Quantum Max Cut on a 4-regular graph with 9 vertices and 18 edges

On 9 qubits, hᵢⱼ = (1 − SWAPᵢⱼ)/2 projects on a singlet. Bound the top eigenvalue λ of Σ hᵢⱼ over the 18 edges 1–2, 1–3, 1–5, 1–9, 2–3, 2–4, 2–9, 3–4, 3–7, 4–5, 4–7, 5–6, 5–8, 6–7, 6–8, 6–9, 7–8, 8–9.

Bounds are rounded outwards (lower ones down, upper ones up). Percentages come from the printed bounds, and the share of λ that the matching achieves is rounded down.

Any state's score bounds λ from below. A maximum cut, {1,3,4,6,8} | {2,5,7,9}, misses 1–3, 2–9, 3–4, 6–8, and scores 14/2 as a product state. Singlets on the matching 1–9, 2–4, 5–8, 6–7 leave 1/4 on the other edges, and score 4 + 14/4 = 7.5.

From above, a star of d edges has Σh ≤ (d+1)/2, so the positive parts of 2⟨h⟩ − 1 form a fractional matching. Its dual, yᵢ + yⱼ ≥ 1 with y = 1/2 on every vertex, gives λ ≤ (18 + 4.5)/2 = 11.25.

Squares of Hermitian operators are nonnegative, and expand by h² = h and {hᵢⱼ, hᵢₖ} = (hᵢⱼ + hᵢₖ − hⱼₖ)/2. Images are under the 4 symmetries generated by (6 8) and (1 4)(2 3)(7 9).
  (7 − 3(h₁₂ + h₁₉) − 4h₁₃ − 2h₁₅)² = 49 − 19.5(h₁₂ + h₁₉) − 24h₁₃ − 14h₁₅ − 6(h₂₃ + h₃₉) − 3(h₂₅ + h₅₉) − 4.5h₂₉ − 4h₃₅, weight 17, 2 images
  (8 − 4(h₁₂ + h₂₃ + h₂₄) − 3h₂₉)² = 64 − 26(h₁₂ + h₂₃ + h₂₄) − 21h₂₉ − 8(h₁₃ + h₁₄ + h₃₄) − 6(h₁₉ + h₃₉ + h₄₉), weight 11, 2 images
  (5 − 2(h₁₅ + h₄₅ + h₅₆ + h₅₈))² = 25 − 10(h₁₅ + h₄₅ + h₅₆ + h₅₈) − 2(h₁₄ + h₁₆ + h₁₈ + h₄₆ + h₄₈ + h₆₈), weight 54
  (8 − 3h₅₆ − 4(h₆₇ + h₆₉) − 5h₆₈)² = 64 − 19.5h₅₆ − 24(h₆₇ + h₆₉) − 27.5h₆₈ − 6(h₅₇ + h₅₉) − 7.5h₅₈ − 10(h₇₈ + h₈₉) − 8h₇₉, weight 9, 2 images
  (9 − 3h₁₉ − 4(h₂₉ + h₆₉ + h₈₉))² = 81 − 27h₁₉ − 34(h₂₉ + h₆₉ + h₈₉) − 6(h₁₂ + h₁₆ + h₁₈) − 8(h₂₆ + h₂₈ + h₆₈), weight 14, 2 images
The weighted sum is ≥ 0, with constant 2×17×49 + 2×11×64 + 54×25 + 2×9×64 + 2×14×81 = 7844. Dropping non-edges, each coefficient of −h should reach 782:
  1–2, 3–4: 17×19.5 + 11×26 + 11×8 + 14×6 = 789.5
  1–3, 2–4: 17×24 + 11×8 + 11×26 = 782
  1–5, 4–5: 17×14 + 54×10 = 778, short by 4 each
  1–9, 4–7: 17×19.5 + 11×6 + 14×27 = 775.5, short by 6.5 each
  2–3: 2×17×6 + 2×11×26 = 776, short by 6
  2–9, 3–7: 17×4.5 + 11×21 + 14×34 = 783.5
  5–6, 5–8: 54×10 + 9×19.5 + 9×7.5 = 783
  6–7, 6–9, 7–8, 8–9: 9×24 + 9×10 + 14×34 = 782
  6–8: 54×2 + 2×9×27.5 + 2×14×8 = 827
Since h ≤ 1, λ ≤ (7844 + 27)/782 < 10.0653.

Diagonalization certifies 9.06254 ≤ λ ≤ 9.06255. Measured from the lower end, the stars are 24% off and these squares 11%. At level k of a hierarchy, a semidefinite program finds the best sum of squares of degree-k polynomials in Paulis or swaps:
  Pauli level 1 (17 moments): λ ≤ 12.6320, 39% off
  swap level 1 (152 moments): λ ≤ 9.3450, 3.1% off
  Pauli level 2 (152 moments, 0.1 s): λ ≤ 9.2145, 1.7% off
  swap level 1 plus products of two edges (516 moments, 0.8 s): λ ≤ 9.06255, <0.001% off

Uncertified ⟨h⟩ at swap level 1 (in brackets, the top eigenstate), for one edge of each symmetry class: 0.40 (0.20) on 1–2, 0.63 (0.36) on 1–3, 0.58 (0.61) on 1–5, 0.54 (0.69) on 1–9, 0.43 (0.92) on 2–3, 0.40 (0.39) on 2–9, 0.60 (0.62) on 5–6, 0.63 (0.60) on 6–7, 0.10 (0.00) on 6–8. The relaxation puts 12.288 on the 36 pairs within {1…9}, where a total spin ≥ 1/2 allows (9 − 1)(9 + 3)/8 = 12. That constraint alone gives 9.2136, closing 47% of the gap.

Total spin 9/2 scores 0. For each lower total spin S, the top eigenvalue, and its bound from swap level 1 with ⟨hS²⟩ = S(S+1)⟨h⟩ imposed:
  S = 7/2, irrep [8,1], dimension 9 − 1 = 8: x/2 ≈ 3.374, where x⁴ − 18x³ + 115x² − 305x + 279 = 0; bound 3.385
  S = 5/2, irrep [7,2], dimension 36 − 9 = 27: 6.054; bound 6.169
  S = 3/2, irrep [6,3], dimension 84 − 36 = 48: 7.910; bound 8.110
  S = 1/2, irrep [5,4], dimension 126 − 84 = 42: 9.063; bound 9.207
Only S = 1/2 has a bound reaching λ.

By the printed squares alone, the matching achieves 7.5/10.0653 ≥ 74.5% of λ.